Error bounds on the occupation of 15a′ in HSK

HSK lies in the yz plane, with z pointing from S to K and H on the +y side. It has S–H = 1.36 Å, S–K = 2.84 Å and ∠HSK = 94°. Ĥ is the Coulomb Hamiltonian of 8 electrons (28 more are frozen) in 8 orbitals: 12a′² 13a′² 14a′² 4a″² of Hartree–Fock (RHF) in def2-TZVP, and the span of their 4 most occupied MP2 natural virtuals. Its rounded integrals define a finite-basis problem, not the continuum one. Energies are in mEh, with totals counted from E(RHF) = −997.316 Eh. The Fock levels are 12a′ −810 (75% on S), 13a′ −420 (69% on S), 14a′ −275 (96% on S), 4a″ −264 (97% on S), 15a′ 432 (51% on S), 5a″ 606, 16a′ 610 and 17a′ 666. Percentages are uncertified weights of orbitals on atoms and, below, of vectors in excitations i → a of the RHF determinant (only the largest are listed).

ψ is the lowest of 924 ¹A′ states (in Cs), and A is the occupation of 15a′, the number of electrons in that orbital. Operators are projected on these states. Enclose ⟨A⟩ in ψ from the means E, a and standard deviations σ, Δ of Ĥ, A in trial states φ: configuration interaction with at most a given number of unpaired electrons, the seniority. A sharp floor under the second level may be used. Bounds are rounded outwards. Widths are taken from the printed bounds; other table entries, intermediate steps and diagnostics use unrounded values.

As an exception, ratios quoted in the text come from the printed numbers. Bounds on sin θ are rounded up, and the worst-case cos θ down.

The one-electron matrix of A has the rounded eigenvalues 0 (×7), 1. Filling the unrounded ones from either end with 4 pairs gives A₋ = 0 ≤ A ≤ A₊ = 2. The determinant is an eigenstate of A, with Δ = 0, and its σ² = 322² is 14% 13a′ 14a′ → 15a′ 16a′, 13% 14a′ 4a″ → 5a″ 17a′ and 12% 13a′² → 15a′². The second ¹A′ level (93% 14a′ → 15a′), rounded down, is β = 308. A verified Cholesky factorization of Ĥ − β plus a rank-one term proves that only ψ lies below it (this step needs the whole matrix, and is not timed below).

Write ψ = φ cos θ + χ sin θ, with χ ⊥ φ. Any admixture of levels above β adds to the spread of φ's energy, so (Temple, Eckart) tan θ ≤ σ/(β − E), which for seniority 0 is 218.1/(308 + 35.8): at worst, sin θ = 0.5357 and cos θ = 0.8444. If B ⪰ 0 has mean b in φ, Cauchy–Schwarz gives ⟨B⟩ ≥ ⟨ψ|B|φ⟩²/b ≥ (b cos θ − Δ sin θ)²/b for a positive bracket (Weinhold). Here a = 0.024 and Δ = 0.2180. For B = A the bracket is 0.024×0.8444 − 0.2180×0.5357 = −0.097, which adds nothing to A₋. For B = 2 − A the bracket is 1.976×0.8444 − 0.2180×0.5357 = 1.552, so ⟨A⟩ ≤ 2 − 1.552²/1.976 ≈ 0.79.

The same steps for each trial state, with the milliseconds taken to find it, give:
φ | dimension | ms | E | σ | a | Δ | sin θ ≤ | lower | upper
RHF | 1 | <0.1 | 0.0 | 322 | 0.000 | 0 | 0.723 | A₋ | 1.05
seniority 0 | 70 | 0.4 | −35.8 | 218 | 0.024 | 0.218 | 0.536 | A₋ | 0.79
seniority 2 | 390 | 6 | −41.3 | 198 | 0.028 | 0.227 | 0.494 | A₋ | 0.70
seniority 4 | 750 | 33 | −69.2 | 28.1 | 0.033 | 0.232 | 0.0744 | 0.007 | 0.079
seniority 6 | 910 | 67 | −69.5 | 3.97 | 0.0338 | 0.232 | 0.0106 | 0.0290 | 0.0389

The width at seniority 6 is 29% of 0.0338, the distance from RHF's 0 to the uncertified true 0.0338.

Diagonalization (uncertified) gives E₀ = −69.49 and ⟨A⟩ = 0.03376, and locates the slack. For some of the trial states, the table compares the bound on sin θ that an exact E₀ would allow with the true value, and then shows what the error χ is made of and how much it changes ⟨A⟩:
φ | E − E₀ | Eckart's √((E − E₀)/(β − E₀)) | true sin θ | χ | unsigned cosine of χ and (A − a)φ | linear term, sin 2θ ⟨χ, Aφ⟩ | ⟨A⟩ − a
seniority 0 | 34 | 0.30 | 0.16 | 96% doubles | 0.041 | −0.0028 | 0.0097
seniority 2 | 28 | 0.28 | 0.14 | 97% doubles | 0.061 | −0.0040 | 0.0056
seniority 4 | 0.33 | 0.030 | 0.012 | 67% triples | 0.057 | 0.00032 | 0.00045
seniority 6 | 0.0054 | 0.0038 | 0.0014 | 98% quadruples | 0.0054 | 3.4×10⁻⁶ | 5.2×10⁻⁶

At seniority 2, the bound on sin θ is 3.5 times the truth: it allows for an error only 377 above E₀, while the root-mean-square excitation is 1390.

With seniority 6's sin θ ≤ 0.0106, other observables are bounded too:
observable | range | RHF | a | Δ | lower | upper
kinetic energy, ½Σp² over the 8 active electrons (in Eh) | [8.1, 18.9] | 13.38 | 13.404 | 1.50 | 13.372 | 13.437
dipole moment μ_z, Σqz over all charges q, about the centre of nuclear charge (in D) | [−7, 27.8] | 10.89 | 10.85 | 4.93 | 10.74 | 10.96

Varying ∠HSK, with new orbitals, seniority 6 gives:
∠HSK | β − E | σ | sin θ ≤ | range | a | Δ | lower | upper
90° | 378 | 3.91 | 0.0104 | [0, 2] | 0.0338 | 0.232 | 0.0291 | 0.0388
94° | 377 | 3.97 | 0.0106 | [0, 2] | 0.0338 | 0.232 | 0.0290 | 0.0389
120° | 372 | 4.52 | 0.0122 | [0, 2] | 0.034 | 0.233 | 0.028 | 0.040